Thermal correlation of the spin-½ Heisenberg antiferromagnet in a field on the triangular lattice at T = 12

The infinite triangular lattice has a site at each integer (x,y). Bonds join sites that differ by (1,0), (0,1) or (1,−1). Each site has Pauli matrices σ = (X, Y, Z), and H is the sum of σᵢ·σⱼ over bonds and −Zᵢ over sites. Bound ⟨Z₁Z₂⟩, where spin 1 is on the site at (0,0) and spin 2 is on the site at (1,0), in any equilibrium state at temperature T = 12 that has all of H's symmetries.

Bounds are rounded outwards (lower ones down, upper ones up), unless marked "about". Gaps come from the printed numbers.

In equilibrium no local operator a can lower the free energy, which gives the energy–entropy balance ⟨a†[H,a]⟩/T ≥ ⟨a†a⟩ ln(⟨a†a⟩/⟨aa†⟩). The right side is convex, and so at least its tangent (1 + t)⟨a†a⟩ − c⟨aa†⟩ whenever c ≥ eᵗ.

Number the nearby sites 3 = (−1,0), 4 = (0,1), 5 = (0,−1), 6 = (1,−1), 7 = (−1,1), 8 = (2,0), 9 = (1,1), 10 = (2,−1). Then [H, X₁] = −2iZ₁Y₂ − 2iZ₁Y₃ + 2iY₁Z₂ + 2iY₁Z₃ − 2iZ₁Y₄ − 2iZ₁Y₅ + 2iY₁Z₄ + 2iY₁Z₅ − 2iZ₁Y₆ − 2iZ₁Y₇ + 2iY₁Z₆ + 2iY₁Z₇ − 2iY₁ and [H, Z₁] = −2iY₁X₂ − 2iY₁X₃ + 2iX₁Y₂ + 2iX₁Y₃ − 2iY₁X₄ − 2iY₁X₅ + 2iX₁Y₄ + 2iX₁Y₅ − 2iY₁X₆ − 2iY₁X₇ + 2iX₁Y₆ + 2iX₁Y₇, and so on. Symmetry, with complex conjugation, reduces the averages needed below to m₁ = ⟨Z₁Z₂⟩, m₂ = ⟨X₁X₂⟩, m₃ = ⟨Z₂Z₃⟩, m₄ = ⟨Z₂Z₅⟩, m₅ = ⟨Z₁⟩, m₆ = ⟨X₁X₂Z₃⟩, m₇ = ⟨X₁X₂Z₅⟩, m₈ = ⟨Z₁X₂X₃⟩ and m₉ = ⟨Z₁X₂X₅⟩. Each inequality is scaled to whole numbers.

For a lower bound:
The positive operator (1 + Z₂Z₄)(1 + Z₁Z₄) gives 1 + 3m₁ ≥ 0.
So m₁ ≥ −1/3.

For an upper bound:
a = X₁X₂ + Y₁Y₂ has ⟨a†a⟩ = 2 − 2m₁, ⟨aa†⟩ = 2 − 2m₁ and ⟨a†[H,a]⟩ = −24m₁ − 40m₂ + 8m₃ + 16m₄, and with t = 0, c = 1 gives −3m₁ − 5m₂ + m₃ + 2m₄ ≥ 0.
a = X₂ − iY₂ + X₁ − iY₁ has ⟨a†a⟩ = 4 + 4m₂ + 4m₅, ⟨aa†⟩ = 4 + 4m₂ − 4m₅ and ⟨a†[H,a]⟩ = 8 − 40m₁ − 32m₂ − 32m₅ − 8m₆ − 16m₇ + 8m₈ + 16m₉, and with t = 1/4, c = 9/7 gives 17 − 70m₁ − 53m₂ − 269m₅ − 14m₆ − 28m₇ + 14m₈ + 28m₉ ≥ 0.
a = X₂ − iY₂ − X₁ + iY₁ has ⟨a†a⟩ = 4 − 4m₂ + 4m₅, ⟨aa†⟩ = 4 − 4m₂ − 4m₅ and ⟨a†[H,a]⟩ = 8 − 56m₁ − 64m₂ − 48m₅ + 8m₆ + 16m₇ − 8m₈ − 16m₉, and with t = 1/4, c = 9/7 gives 17 − 98m₁ − 115m₂ − 297m₅ + 14m₆ + 28m₇ − 14m₈ − 28m₉ ≥ 0.
a = X₂ + X₁ − iY₁Z₂ − iZ₁Y₂ has ⟨a†a⟩ = 4 + 4m₁, ⟨aa†⟩ = 4 − 4m₁ + 8m₂ and ⟨a†[H,a]⟩ = −56m₁ − 80m₂ − 8m₃ − 16m₄ + 16m₅, and with t = 1/4, c = 9/7 gives 3 − 311m₁ + 76m₂ − 14m₃ − 28m₄ + 28m₅ ≥ 0.
Added with weights 240, 1, 1, 18, these make 88 − 6486m₁ − 12m₃ − 24m₄ − 62m₅ ≥ 0. As no m exceeds 1 in size, m₁ ≤ 31/1081, about 0.029.

Imposing this for every a on k connected sites, at 12 equally spaced t up to ±0.6875, with stationarity and positive density matrices on k + 1 sites, is a semidefinite program. Gaps are relative to the size of the last interval's midpoint, −0.0870.
k | shapes of k sites | unknown averages | m₁ ≥ | m₁ ≤ | gap | time
1 | 1 | 3 | −1.000 | 0.337 | 1537% | 0.08 s
2 | 1 | 15 | −0.334 | 0.007 | 392% | 0.1 s
3 | 3 | 98 | −0.158 | −0.016 | 163% | 7 s

At k = 3, the range is [−0.334, 1.000] without the balance inequalities, [−0.334, −0.006] with only the negative t, [−0.158, −0.014] with only the positive t, and [−0.165, −0.014] with four t up to ±0.5625. Leaving out stationarity changes neither end by as much as 0.001. At other temperatures, with the t spaced to suit, it is [−0.025, −0.015] at T = 48, [−0.058, −0.020] at T = 24, [−0.309, 0.018] at T = 6 and [−0.334, 0.060] at T = 3.